Five strictly correlated electrons in a row of three model atoms

On a continuous line, the density ρ is a sum of normalized peaks, with weights 2 for exp(−2|x|), 1 for exp(−1.5|x − 3|) and 2 for exp(−|x − 5|). Pairs at distance d repel with w = 1/(d + 1). V is the least mean repulsion of any plan, a joint distribution of the five positions with density ρ.

Bounds on the repulsion are rounded outwards (lower ones down, upper ones up), but the terms of a sum to the nearest. Gaps come from the printed numbers.

Let N(x) be the mean number to the left of x. For falling, convex w, Seidl's plan is optimal (Colombo, De Pascale and Di Marino): draw t uniformly from (0, 1), and put the electrons where N(x) = t, t + 1, t + 2, t + 3 and t + 4. It keeps the count in every interval as steady as whole numbers allow. Here the electrons' territories meet at x = −0.01, 1.35, 3.52 and 5.02.

To bound its energy, cut t into K equal slices. Since w is convex, a pair's mean repulsion in a slice is at least w at its mean distance (Jensen), and at most the chord of w there, drawn across all distances that the positions' ranges allow (w at the least, if they are unbounded). For K = 5, with the chords from unrounded positions:
t | ranges of the positions | mean positions | repulsion ≥ | ≤
0 to 0.2 | −∞ to −0.82, −0.01 to 0.10, 1.35 to 2.20, 3.52 to 3.89, 5.02 to 5.24 | −1.325, 0.046, 1.802, 3.707, 5.131 | 0.4218 + 0.2423 + 0.1658 + 0.1341 + 0.3628 + 0.2145 + 0.1643 + 0.3442 + 0.2310 + 0.4125 ≥ 2.693 | 2.970
0.2 to 0.4 | −0.82 to −0.47, 0.10 to 0.24, 2.20 to 2.67, 3.89 to 4.26, 5.24 to 5.53 | −0.622, 0.169, 2.462, 4.080, 5.381 | 0.5583 + 0.2449 + 0.1754 + 0.1428 + 0.3037 + 0.2036 + 0.1610 + 0.3820 + 0.2552 + 0.4346 ≥ 2.861 | 2.900
0.4 to 0.6 | −0.47 to −0.26, 0.24 to 0.43, 2.67 to 2.96, 4.26 to 4.57, 5.53 to 5.93 | −0.358, 0.331, 2.828, 4.417, 5.717 | 0.5921 + 0.2389 + 0.1732 + 0.1413 + 0.2860 + 0.1966 + 0.1566 + 0.3862 + 0.2571 + 0.4348 ≥ 2.862 | 2.892
0.6 to 0.8 | −0.26 to −0.12, 0.43 to 0.73, 2.96 to 3.21, 4.57 to 4.82, 5.93 to 6.62 | −0.187, 0.569, 3.081, 4.696, 6.237 | 0.5695 + 0.2343 + 0.1700 + 0.1347 + 0.2847 + 0.1950 + 0.1500 + 0.3824 + 0.2406 + 0.3935 ≥ 2.754 | 2.789
0.8 to 1 | −0.12 to −0.01, 0.73 to 1.35, 3.21 to 3.52, 4.82 to 5.02, 6.62 to ∞ | −0.06, 1.00, 3.36, 4.92, 7.62 | 0.4854 + 0.2262 + 0.1672 + 0.1152 + 0.2976 + 0.2033 + 0.1312 + 0.3906 + 0.1901 + 0.2703 ≥ 2.477 | 2.717

Averaging over the slices, with the last upper bound standing for V in gap/V:
K | V ≥ | V ≤ | gap/V | time
1 | 2.70 | 4.79 | 76% | 0.01 s
2 | 2.71 | 3.28 | 21% | 0.02 s
5 | 2.7294 | 2.8536 | 4.5% | 0.1 s
20 | 2.7378 | 2.7527 | 0.54% | 0.1 s
100 | 2.73906 | 2.74071 | 0.060% | 0.6 s
500 | 2.739205 | 2.739427 | 0.0081% | 3 s

The dual certificate is the Kantorovich potential u, whose slope at x is the leftward force from the other electrons when one is at x. With u(−∞) = 0, uncertified and from unrounded positions:
x | ρ | N(x) | the others | u′ | u
−2 | 0.038 | 0.020 | 0.0, 1.4, 3.6, 5.0 | 0.20 | 0.84
−1 | 0.28 | 0.139 | 0.1, 2.0, 3.8, 5.2 | 0.35 | 1.11
0 | 2.0 | 1.012 | −2.2, 1.4, 3.5, 5.0 | 0.15 | 1.51
1 | 0.33 | 1.908 | −0.1, 3.4, 4.9, 7.4 | −0.09 | 1.37
2 | 0.25 | 2.143 | −1.0, 0.1, 3.8, 5.2 | 0.01 | 1.32
3 | 0.89 | 2.633 | −0.2, 0.5, 4.6, 6.0 | 0.07 | 1.38
4 | 0.54 | 3.256 | −0.7, 0.1, 2.4, 5.3 | −0.03 | 1.40
5 | 1.0 | 3.975 | 0.0, 1.2, 3.5, 8.7 | −0.18 | 1.34
6 | 0.38 | 4.627 | −0.2, 0.5, 3.0, 4.6 | −0.28 | 1.05
7 | 0.14 | 4.863 | −0.1, 0.9, 3.3, 4.9 | −0.18 | 0.82
8 | 0.050 | 4.950 | 0.0, 1.1, 3.4, 5.0 | −0.12 | 0.67
9 | 0.018 | 4.982 | 0.0, 1.3, 3.5, 5.0 | −0.09 | 0.57

Moving the peaks, with their shapes fixed (K = 200):
centres | V ≥ | V ≤
0, 1.5, 2.5 | 3.73353 | 3.73446
0, 2.25, 3.75 | 3.14857 | 3.14937
0, 4.5, 7.5 | 2.23187 | 2.23246
0, 6, 10 | 1.93666 | 1.93723